Zero-range trimers of two identical ⁸⁷Sr fermions and one ⁴He atom

Two identical ⁸⁷Sr fermions and one ⁴He atom are at rest in the continuum, with orbital angular momentum L = 1. Units are such that ħ²/2m = 4/87 and 1. The ⁸⁷Sr–⁴He pairs alone have zero-range s-wave forces, which act only while the third particle's wave number q is below Λ = 1. The scattering length is a = −30, −200, −3000, ∞, 5000, 200 or 10. Enclose the trimers' energies E = −B.

Bounds and ranges are rounded outwards (lower ends down, upper ends up), with λ rounded up. Percentage excesses and successive ratios come from the printed bounds.

Counting levels. Below the dimer threshold, the number of levels under −B equals the number of eigenvalues above 1 of the Skorniakov–Ter-Martirosian kernel K(q, q′) on 0 < q < Λ (Birman–Schwinger). With k = ħ²/2m, a pair ij and its spectator l have kinetic energy κp² + νq², where κ = kᵢ + kⱼ and ν = kₗ + kᵢkⱼ/κ, and d(q) is the pair's inverse scattering amplitude. Passing a particle k from a pair κ to a pair κ′ contributes w/(π sin φ) times the Legendre function Q₁(z) = z artanh(1/z) − 1, where sin φ = k/√(κκ′) and w counts the exchanges; the signs from Fermi statistics and from odd L cancel:
⁸⁷Sr–⁴He has κ = 91/87 and ν ≈ 0.08993, so d(q) = √(0.08598q² + (87/91)B) − 1/a;
w = 1 and sin φ ≈ 0.9560 give K ≈ 0.3329 Q₁[((91/87)q² + (91/87)q′² + B)/(2qq′)]/√(d(q) d(q′)).
These decimals are rounded, and everything is calculated from the unrounded κ, ν and sin φ.

Scale invariance. At B = 1/a = 0 and without the cut-off, K multiplies q^(is − 1/2) by 2[s cosh(φs) − cot φ sinh(φs)]/[(1 + s²) sin 2φ sinh(πs/2)]. At s = 0 and φ ≈ 1.2732 this becomes 4(1 − φ cot φ)/(π sin 2φ), which is at most λ = 1.385. It falls to 1 at s₀ ∈ [1.22086, 1.22087], so when every a is infinite there is an Efimov tower, with energy ratios tending to exp(2π/s₀) ≈ 171.8. Since Q₁ is positive and falls as B grows, Schur's test rules out levels below −B if d(q) ≥ λq√(ν/κ) for all q < Λ. Take a = −200. The worst q is Λ, so B ≤ κ(λΛ√(ν/κ) + 1/a)² − νΛ² ≤ 0.0784.

Sharper tests. A trace of K² or K⁴ below 1 also excludes levels. For two-sided bounds, K is interpolated at n Gauss points on each of about 16 panels (more at shallower depths). Analyticity bounds the error in the Hilbert–Schmidt norm by a δ ∝ 3⁻ⁿ, and no eigenvalue moves by more. For the lowest level:
test | B ≥ | B ≤ | its excess over the best lower bound | time
Schur's test | – | 0.0784 | 11639% | <0.01 s
tr K² < 1 | – | 0.00307 | 360% | 0.1 s
tr K⁴ < 1 | – | 0.000995 | 49% | 0.2 s
n = 7, δ ≈ 0.76 | – | – | skipped, as δ is large | 0.05 s
n = 10, δ ≈ 0.028 | 0.00035 | 0.0012 | 80% | 0.2 s
n = 14, δ ≈ 0.00035 | 0.000663 | 0.000673 | 0.77% | 0.3 s
n = 19, δ ≈ 1.4×10⁻⁶ | 0.000667838 | 0.000667882 | 0.0066% | 0.5 s
At that level K's largest eigenvalues in size are about 1.000, 0.595, 0.350, 0.212 and 0.132; all but the 1 are slack in the traces. As the depth below threshold shrinks, the three highest eigenvalues rise (uncertified; the trace runs over all, unrounded):
depth | first | second | third | tr K²
0.07 | 0.3084 | 0.0736 | 0.0210 | 0.1010
0.007 | 0.7475 | 0.3284 | 0.1535 | 0.6983
0.0007 | 0.9969 | 0.5904 | 0.3460 | 1.535
7×10⁻⁵ | 1.090 | 0.7460 | 0.4966 | 2.206
7×10⁻⁶ | 1.112 | 0.8021 | 0.5684 | 2.562
7×10⁻⁸ | 1.116 | 0.8140 | 0.5885 | 2.702
7×10⁻¹⁰ | 1.116 | 0.8142 | 0.5887 | 2.706

The spectrum, with n = 19 (14 for the last column) and up to five levels. Depths are measured from the threshold.
a | threshold B | depths of the levels | any other is shallower than
−30 | 0 | none found | 9×10⁻¹³
−200 | 0 | [0.0006678, 0.0006679] | 9×10⁻¹³
−3000 | 0 | [0.001170, 0.001171]; [4.062×10⁻⁶, 4.063×10⁻⁶] | 9×10⁻¹³
∞ | 0 | [0.0012092, 0.0012093]; [6.9778×10⁻⁶, 6.9790×10⁻⁶]; [4.0604×10⁻⁸, 4.0618×10⁻⁸]; [2.3628×10⁻¹⁰, 2.3641×10⁻¹⁰]; [1.3750×10⁻¹², 1.3760×10⁻¹²] | –
5000 | 4.184×10⁻⁸ | [0.001232, 0.001233]; [8.879×10⁻⁶, 8.881×10⁻⁶]; [2.045×10⁻⁷, 2.046×10⁻⁷]; [1.574×10⁻⁸, 1.575×10⁻⁸] | 4×10⁻¹²
200 | 2.615×10⁻⁵ | [0.001796, 0.001797]; [6.300×10⁻⁵, 6.302×10⁻⁵]; [4.722×10⁻⁶, 4.723×10⁻⁶] | 3×10⁻⁹
10 | 0.01046 | [0.01243, 0.01244]; [0.0006054, 0.0006055] | 1×10⁻⁶
At a = ∞ successive ratios lie in [173.2, 173.4], [171.7, 171.9], [171.7, 172.0] and [171.7, 172.0], against the limit of about 171.8. At a = −200 and −3000 the trimer is Borromean, as no pair binds.